The ground-state spin of spins 1/2 and 5/2 on a 12-site fragment of the triangular lattice

Sites 1, 4, 6, 11, 12 have spin s = 5/2; sites 2, 3, 5, 7, 8, 9, 10 have spin s = 1/2. H = Σ J Sᵢ·Sⱼ over 19 bonds:
J = 3 on 2–3, 2–5, 3–7, 5–9, 7–8, 7–10, 9–10
J = 1 on 1–2, 1–3, 2–6, 3–6, 4–8, 5–6, 6–7, 6–9, 6–10, 8–11, 9–12, 10–12
Without diagonalizing, which total spin from 0 to 16 has the least energy E(S)? M is the total Sᶻ.

Bounds, including those in the coupled state's steps, are rounded outwards (lower ones down, upper ones up). Differences and the percentage come from the printed bounds.

Lieb–Mattis fails on the loop 1–2–3–1, with its 3 antiferromagnetic bonds. A best collinear state turns 2, 3, 8, 9, 10 down and frustrates 2–3, 5–6, 6–7, 9–10, for an energy −20.25 + 2×4 = −12.25 and |M| = 11.

S(A) sums the spins on the sites A, and a ⊗ b → c gives the sizes of two spins and of their sum. In a coupled state Sᵢ acts as gᵢS(A) (projection theorem), with g = 1 at first. Joining A to B adds the energy K times the product S(A)·S(B), where K = Σ J gᵢgⱼ over the bonds between them:
  Align S(1,6,12) to 15/2: g = 1/3.
  Align S(2,9) to 1: g = 1/2.
  Align S(3,8,10) to 3/2: g = 1/3.
  Align S(4,11) to 5: g = 1/2.
  S(2,9) with S₅, 1 ⊗ 1/2 → 1/2: product (0.75 − 2 − 0.75)/2 = −1, K = 2×3×(1/2) = 3, energy −3; g scales by (2 − 1)/0.75 = 4/3 and −1/3.
  S(1,6,12) with S(2,5,9), 15/2 ⊗ 1/2 → 7: product (56 − 63.75 − 0.75)/2 = −4.25, K = 4×1×(1/3)×(2/3) + 1×(−1/3)×(1/3) = 7/9, energy −119/36; g scales by (63.75 − 4.25)/56 = 17/16 and −1/16.
  S(1,2,5,6,9,12) with S(4,11), 7 ⊗ 5 → 12: product (156 − 56 − 30)/2 = 35, K = 0, energy 0; g scales by (56 + 35)/156 = 7/12 and 5/12.
  S(3,8,10) with S₇, 3/2 ⊗ 1/2 → 1: product (2 − 3.75 − 0.75)/2 = −1.25, K = 3×3×(1/3) = 3, energy −3.75; g scales by (3.75 − 1.25)/2 = 5/4 and −1/4.
  S(1,2,4,5,6,9,11,12) with S(3,7,8,10), 12 ⊗ 1 → 11: product (132 − 156 − 2)/2 = −13, K = 4×1×(119/576)×(5/12) + 2×3×(−7/288)×(5/12) + 2×1×(5/24)×(5/12) + 1×(−1/4)×(119/576) = 2803/6912, energy < −5.2718.
So min E ≤ −3 − 119/36 − 3.75 − 5.2718 < −15.327, with S = 11. A matrix-product state certifies E(11) ≤ −16.345. Any sector with a lower bound above that is out.

Split H − 8M into solvable pieces, whose minima add up to a lower bound. M′ is a piece's own M:
  0.2 S₁·S₃ − 0.6M′ is least at 5/2 ⊗ 1/2 → 2: 0.2×(−1.75) − 0.6×2 = −1.55; likewise S₁₀·S₁₂
  1.4 S₂·S₅ − 1.4M′ is least at 1/2 ⊗ 1/2 → 0: 1.4×(−0.75) − 1.4×0 = −1.05; likewise S₅·S₉
  1.25 S₃·S₇ − 1.25M′ is least at 1/2 ⊗ 1/2 → 0: 1.25×(−0.75) − 1.25×0 = −0.9375; likewise S₇·S₁₀
  2.55 S₇·S₈ − 2.5M′ is least at 1/2 ⊗ 1/2 → 0: 2.55×(−0.75) − 2.5×0 = −1.9125
  0.2 S₂·S(1,5) − 0.7M′ is least at 1/2 ⊗ 3 → 5/2: 0.2×(−2) − 0.7×(5/2) = −2.15; likewise S₉·S(5,12)
  0.9 S₂·S(3,5) − 0.65M′ is least at 1/2 ⊗ 1 → 1/2: 0.9×(−1) − 0.65×(1/2) = −1.225; likewise S₉·S(5,10)
  0.8 S₃·S(2,7) is least at 1/2 ⊗ 1 → 1/2: 0.8×(−1) = −0.8; likewise S₁₀·S(7,9)
  0.45 S₇·S(3,8,10) is least at 1/2 ⊗ 3/2 → 1: 0.45×(−1.25) = −0.5625
  S₈·S(4,11) − 5.5M′ is least at 1/2 ⊗ 5 → 9/2: −3 − 5.5×(9/2) = −27.75
  0.4 S(1,2,3)² − 2.75M′ is least at spin 5/2: 0.4×8.75 − 2.75×(5/2) = −3.375; likewise S(9,10,12)²
  0.25 S(2,3,6)² − 1.25M′ is least at spin 3/2: 0.25×3.75 − 1.25×(3/2) = −0.9375; likewise S(6,9,10)²
  0.25 S(2,5,6)² − 1.25M′ is least at spin 3/2: 0.25×3.75 − 1.25×(3/2) = −0.9375; likewise S(5,6,9)²
  0.25 S(3,6,7)² − 1.5M′ is least at spin 5/2: 0.25×8.75 − 1.5×(5/2) = −1.5625; likewise S(6,7,10)²
Bonds in several pieces get their full J: 0.8 + 0.2 = 1 on 1–2, 1–3; 0.9 + 2×0.8 + 0.5 = 3 on 2–3; 1.4 + 0.9 + 0.5 + 0.2 = 3 on 2–5; 2×0.5 = 1 on 2–6, 3–6, 5–6, 6–7; 1.25 + 0.8 + 0.5 + 0.45 = 3 on 3–7; 2.55 + 0.45 = 3 on 7–8 (and bonds equivalent by symmetry). The pieces' fields total 2.75 + 0.7 + 0.6 = 4.05 on 1, 12; 2.75 + 1.4 + 2×1.25 + 0.7 + 0.65 = 8 on 2, 9; 2.75 + 1.5 + 2×1.25 + 0.65 + 0.6 = 8 on 3, 10; 5.5 on 4, 11; 2×1.4 + 2×1.25 + 2×0.7 + 2×0.65 = 8 on 5; 2×1.5 + 4×1.25 = 8 on 6; 2.5 + 2×1.5 + 2×1.25 = 8 on 7; 5.5 + 2.5 = 8 on 8. The field missing on single spins costs at most 2×3.95×(5/2) + 2×2.5×(5/2) = 32.25. Subtract the squares' s(s+1) terms, 23.575. The sum is −2×1.55 − 2×1.05 − 2×0.9375 − 1.9125 − 2×2.15 − 2×1.225 − 2×0.8 − 0.5625 − 27.75 − 2×3.375 − 2×0.9375 − 2×0.9375 − 2×1.5625 − 32.25 − 23.575 = −115.1, so at M = S, E(S) ≥ −115.1 + 8S. That reaches −16.345 at S ≈ 12.34, and excludes S ≥ 13.

A moment bound minimizes ⟨H⟩ requiring only ⟨O†O⟩ ≥ 0 for spin polynomials O of a given degree (at degree 3, scalars and vectors on connected sites), and that S² acts as S(S+1) in the moments used. Optimality adds two facts about a sector's lowest state: ⟨[H, Sᵢ·Sⱼ×Sₖ]⟩ = 0, and ⟨[O, [H, O]]⟩ ≥ 0 for O = Σ c Sᵢ·Sⱼ. Certified bounds on E(S) (costs are for S = 11), with a dash where one wasn't run:
S | multiplets | degree 1 (35 moments, <0.1 s) ≥ | degree 2 (724, 0.6 s) ≥ | + optimality (724, 1 s) ≥ | + degree 3 (2131, 7 s) ≥ | trial ≤
0 | 2592 | −26.405 | −16.137 | – | – | –
1 | 7402 | −27.227 | −16.368 | −16.241 | – | –
2 | 11,150 | −27.529 | −16.478 | −16.351 | – | −15.970
3 | 13,358 | −27.743 | −16.551 | −16.420 | – | −16.031
4 | 13,898 | −27.919 | −16.612 | −16.479 | – | −16.091
5 | 12,992 | −28.068 | −16.663 | −16.530 | – | −16.149
6 | 11,072 | −28.189 | −16.704 | −16.574 | −16.254 | –
7 | 8635 | −28.281 | −16.737 | −16.609 | −16.299 | –
8 | 6153 | −28.340 | −16.760 | −16.633 | −16.335 | −16.289
9 | 3993 | −28.356 | −16.768 | −16.644 | −16.361 | −16.321
10 | 2347 | −28.311 | −16.753 | −16.634 | −16.370 | −16.341
11 | 1232 | −28.147 | −16.526 | −16.449 | −16.351 | −16.345
12 | 560 | −27.431 | −12.976 | −12.899 | −12.745 | −12.732
The spins not listed are already excluded.

Degree 1 removes none; degree 2 removes S = 0 and 12; optimality removes S = 1; degree 3 removes S = 6, 7 and 8. E(11) is enclosed to 0.006 (0.037% of 16.345). The bounds don't decide among S = 2 to 5, 9, 10 and 11. The trial energy for S = 10 is 0.004 above that for 11, and E(10) is enclosed to 0.029.

Uncertified mean ⟨Sᶻᵢ⟩ at M = S = 11 in the last relaxation (trial state in brackets): 2.45 (2.45) on {1,12}, −0.33 (−0.33) on {2,9}, −0.38 (−0.38) on {3,10}, 2.47 (2.47) on {4,11}, 0.25 (0.25) on {5}, 2.40 (2.40) on {6}, 0.32 (0.32) on {7}, −0.40 (−0.40) on {8}. Over all sites they add up to M, apart from rounding.